An electron in a layer with image forces and an electric field: Temple and Lehmann bounds

In effective atomic units, H = −½ d²/dz² − 0.25/z + 0.25z acts in the 1D continuum region 0 < z < 3, with ψ = 0 on both walls. The 1/z term is the attraction to an image charge. The electric force is 0.25, towards the left wall. Enclose E, the second level.

Bounds, including intermediate ones, are rounded outwards (lower ones down, upper ones up). Gaps and percentages come from the printed numbers.

If E < ρ ≤ E₃, the third level, then (H − E)(H − ρ) ≥ 0. That gives Temple's E ≥ ⟨H⟩ − variance/(ρ − ⟨H⟩) whenever ⟨H⟩ < ρ. The term 0.25z is at least 0. Removing the wall at z = 3 lowers every level, to the Coulomb level n = 3, so E₃ ≥ −0.25²/(2·3²) ≥ −0.003473. A share 0.08 of the kinetic energy holds −0.25/z above its level n = 1, −0.03125/0.08. The other 0.92 sees the empty cavity, whose third level exceeds 4.934, so E₃ ≥ 0.92·4.934 − 0.03125/0.08 ≥ 4.148. The tangent 0.25/z ≤ (3/32)/z² + 1/6 turns the empty cavity's Bessel order 1/2 into 1/4. That function's third positive zero exceeds 9.042, so E₃ ≥ 9.042²/18 − 1/6 ≥ 4.375. Rounding down, take ρ = 4.3.

Put z = 3x and write ψ = f(x). On 0 < x < 1,
  Hf = [−2x f″ − (3 − 27x²)f]/(36x).
The measure is dx, and f needs f(0) = 0 and f(1) = 0. The first four basis functions are
  f₁ = x − x²,  Hf₁ = 1/36 + (1/12)x + (3/4)x² − (3/4)x³
  f₂ = x² − x³,  Hf₂ = −1/9 + (1/4)x + (1/12)x² + (3/4)x³ − (3/4)x⁴
  f₃ = x³ − x⁴,  Hf₃ = −(1/3)x + (7/12)x² + (1/12)x³ + (3/4)x⁴ − (3/4)x⁵
  f₄ = x⁴ − x⁵,  Hf₄ = −(2/3)x² + (37/36)x³ + (1/12)x⁴ + (3/4)x⁵ − (3/4)x⁶
i, j | ⟨fᵢ, fⱼ⟩ | ⟨fᵢ, Hfⱼ⟩ | ⟨Hfᵢ, Hfⱼ⟩
1, 1 | 1/30 | 13/540 | 929/45360
1, 2 | 1/60 | 103/7560 | 653/40320
2, 2 | 1/105 | 317/30240 | 529/25920
1, 3 | 1/105 | 29/3360 | 353/25920
2, 3 | 1/168 | 13/1680 | 1375/72576
3, 3 | 1/252 | 2/315 | 1367/66528
1, 4 | 1/168 | 89/15120 | 4283/362880
2, 4 | 1/252 | 11/1890 | 295/16632
3, 4 | 1/360 | 857/166320 | 11959/570240
4, 4 | 1/495 | 4423/997920 | 28097/1235520

The 2×2 secular equation 1512ε² − 4746ε + 2543 = 0 has roots 0.68555 and 2.4534 (rounded up), so E ≤ 2.4534. Lehmann's vector, which maximizes the Temple bound, is near
  f = 5f₁ − 11f₂ = 5x − 16x² + 11x³,
  Hf = 49/36 − (7/3)x + (17/6)x² − 12x³ + (33/4)x⁴,
with ⟨H⟩ = 11237/4608 ≈ 2.44 and variance 1.928. Subtracting 1.928/1.86 ≈ 1.04 gives E ≥ 1.40.
The 3×3 secular equation 6912ε³ − 60864ε² + 133600ε − 65155 = 0 has roots 0.68461, 2.4118 and 5.7093 (rounded up), so E ≤ 2.4118. Lehmann's vector is near
  f = 4f₁ − 10f₂ + 3f₃ = 4x − 14x² + 13x³ − 3x⁴,
  Hf = 11/9 − (19/6)x + (47/12)x² − (41/4)x³ + (39/4)x⁴ − (9/4)x⁵,
with ⟨H⟩ = 217/90 ≈ 2.411 and variance 1.713. Subtracting 1.713/1.889 ≈ 0.907 gives E ≥ 1.504.
The 4×4 secular equation ε⁴ − 19.722222ε³ + 114.32029ε² − 214.14745ε + 99.062846 ≈ 0 has roots 0.68375, 2.3147, 5.6548 and 11.070 (rounded up), so E ≤ 2.3147. Lehmann's vector is near
  f = 8f₁ + 3f₂ − 64f₃ + 46f₄ = 8x − 5x² − 67x³ + 110x⁴ − 46x⁵,
  Hf = −1/9 + (91/4)x − (247/4)x² + (1375/36)x³ − (557/12)x⁴ + (165/2)x⁵ − (69/2)x⁶,
with ⟨H⟩ ≈ 2.32250 and variance 0.05487. Subtracting 0.05487/1.978 ≈ 0.02774 gives E ≥ 2.2947.

More polynomials close the gap, which is given relative to Δ = E₃ − E ≈ 2.71:
functions | Ritz upper | Temple with Ritz's vector | Lehmann lower | gap/Δ | seconds
2 | 2.5 | 1.4 | 1.4 | 0.41 | 0.003
3 | 2.42 | 1.50 | 1.51 | 0.34 | 0.004
4 | 2.315 | 2.249 | 2.296 | 0.0070 | 0.004
5 | 2.3112 | 2.2945 | 2.3051 | 0.0023 | 0.006
7 | 2.310529 | 2.310491 | 2.310515 | 5.2e-6 | 0.01
9 | 2.3105281578 | 2.3105281478 | 2.3105281547 | 1.1e-9 | 0.01

The lower bound that each floor gives, with four functions (the last is min Hψ/ψ for a polynomial with two nodes):
floor | ρ | Lehmann
free atom | −0.003473 | no bound
shared kinetic energy | 4.148 | 2.2945
inverse-square tangent | 4.375 | 2.2980
local energy | 5.01 | 2.3049
At ρ = 4.3, raising the lower bound from 2.296 to 2.3105281547 closes 76% of the 4-function gap.

Local-energy bounds on the same level as the outer wall moves:
outer wall's z | lower | upper
2.1 | 4.3657 | 4.3658
2.7 | 2.7570 | 2.7571
3 | 2.3105 | 2.3106
3.9 | 1.5951 | 1.5952